An electron around a charged core in a spherical shell with a Robin wall: local-energy bounds

In effective atomic units, H = −½∇² − 1/r acts in the 3D continuum region 1 < r < 2, with ∂ψ/∂r = ½ψ at r = 1 and ψ = 0 at r = 2. Bound E, the lowest level with ℓ = 0, from both sides. Levels are counted within that sector.

Bounds, including intermediate ones, are rounded outwards (lower ones down, upper ones up). Gaps and shortfalls come from the printed numbers.

Since −1/r ≥ −1, and the lowest level without it is at least 2.364, E ≥ 1.364.

Put r = 1 + x and write the radial function as f(x)/r. On 0 < x < 1,
  Hf = [−(1 + x)f″ − 2f]/(2 + 2x).
The boundary conditions are f′(0) = (3/2)f(0) and f(1) = 0. If f > 0 inside, E lies between the extremes of the local energy e = Hf/f (Barta). For e to stay finite, f needs f″(1) = 0.

For f = a₀ + a₁x + a₂x² + a₃x³ that means 3a₀ − 2a₁ = 0, a₀ + a₁ + a₂ + a₃ = 0 and a₂ + 3a₃ = 0, so f = 4 + 6x − 15x² + 5x³ = (1 − x)(4 + 10x − 5x²). Then e = (11 + 5x + 5x²)/(4 + 14x + 5x² − 5x³), which is least near x = 0.85 and greatest at x = 0, so 1.14 ≤ E ≤ 2.75.

Degree 4 allows:
  f = (1 − x)(2 + 5x − x² − x³) = 2 + 3x − 6x² + x⁴,
  f′ = 3 − 12x + 4x³,
  f″ = −12 + 12x²,
  (2 + 2x)·Hf = 8 + 6x − 12x³ − 2x⁴,
  e = (4 + 7x + 7x² + x³)/(2 + 7x + 4x² − 2x³ − x⁴).
Expand both polynomials in x^j(1 − x)^(4 − j):
j | numerator | denominator | ratio
0 | 4 | 2 | 2.000
1 | 23 | 15 | 1.533
2 | 52 | 37 | 1.405
3 | 52 | 35 | 1.486
4 | 19 | 10 | 1.900
The denominators are positive, so f has no other zero and e is a weighted mean of the ratios. Rows 2 and 0 prove 1.405 ≤ E ≤ 2.000.

Degree 8 does better:
  f = (1 − x)(246 + 615x − 26x² − 265x³ + 34x⁴ + 23x⁵ − 2x⁶ − x⁷) = 246 + 369x − 641x² − 239x³ + 299x⁴ − 11x⁵ − 25x⁶ + x⁷ + x⁸,
  f′ = 369 − 1282x − 717x² + 1196x³ − 55x⁴ − 150x⁵ + 7x⁶ + 8x⁷,
  f″ = −1282 − 1434x + 3588x² − 220x³ − 750x⁴ + 42x⁵ + 56x⁶,
  (2 + 2x)·Hf = 790 + 1978x − 872x² − 2890x³ + 372x⁴ + 730x⁵ − 48x⁶ − 58x⁷ − 2x⁸,
  e = (395 + 1384x + 948x² − 497x³ − 311x⁴ + 54x⁵ + 30x⁶ + x⁷)/(246 + 861x + 589x² − 291x³ − 231x⁴ + 57x⁵ + 21x⁶ − 3x⁷ − x⁸).
Expand both polynomials in x^j(1 − x)^(8 − j):
j | numerator | denominator | ratio
0 | 395 | 246 | 1.605691
1 | 4544 | 2829 | 1.606221
2 | 21696 | 13504 | 1.606635
3 | 56375 | 35100 | 1.606125
4 | 87514 | 54504 | 1.605644
5 | 83360 | 51914 | 1.605733
6 | 47700 | 29700 | 1.606061
7 | 15030 | 9360 | 1.605769
8 | 2004 | 1248 | 1.605769
Rows 4 and 2, rounded outwards, prove 1.605643 ≤ E ≤ 1.606636. Subdivision sharpens that to 1.605691 ≤ E ≤ 1.606230, with e least at x = 0.

The next level in the sector is Δ ≈ 10.2 higher. Polynomials fitted to flatten e about a numerical solution's energy, checked exactly, give:
degree | lower | upper | gap/Δ | seconds
5 | 1.593 | 1.617 | 0.0024 | 0.007
7 | 1.60587 | 1.60618 | 3.0e-5 | 0.01
9 | 1.6060224 | 1.6060256 | 3.1e-7 | 0.02

At E ≈ 1.606 the eigenfunction's series begins 1 + 1.5x − 2.61x² − 0.970x³ + 1.22x⁴ − 0.0579x⁵, and f/246 begins 1 + 1.5x − 2.61x² − 0.972x³ + 1.22x⁴ − 0.0447x⁵. The printed f of degree 8 has ⟨r⟩ ≈ 1.348, against 1.348 for the eigenfunction (both uncertified). Its bounds are 5.3e-5 Δ apart, while its mean energy agrees with E to 1e-8 Δ. The comparison bound falls short of the best upper bound by 0.024 Δ (potential's minimum).

Local-energy bounds on the lowest level at four values of ℓ:
ℓ | lower | upper
0 | 1.606 | 1.607
1 | 2.193 | 2.194
2 | 3.352 | 3.353
3 | 5.046 | 5.047
So E lies below every level of ℓ = 1, 2 and 3.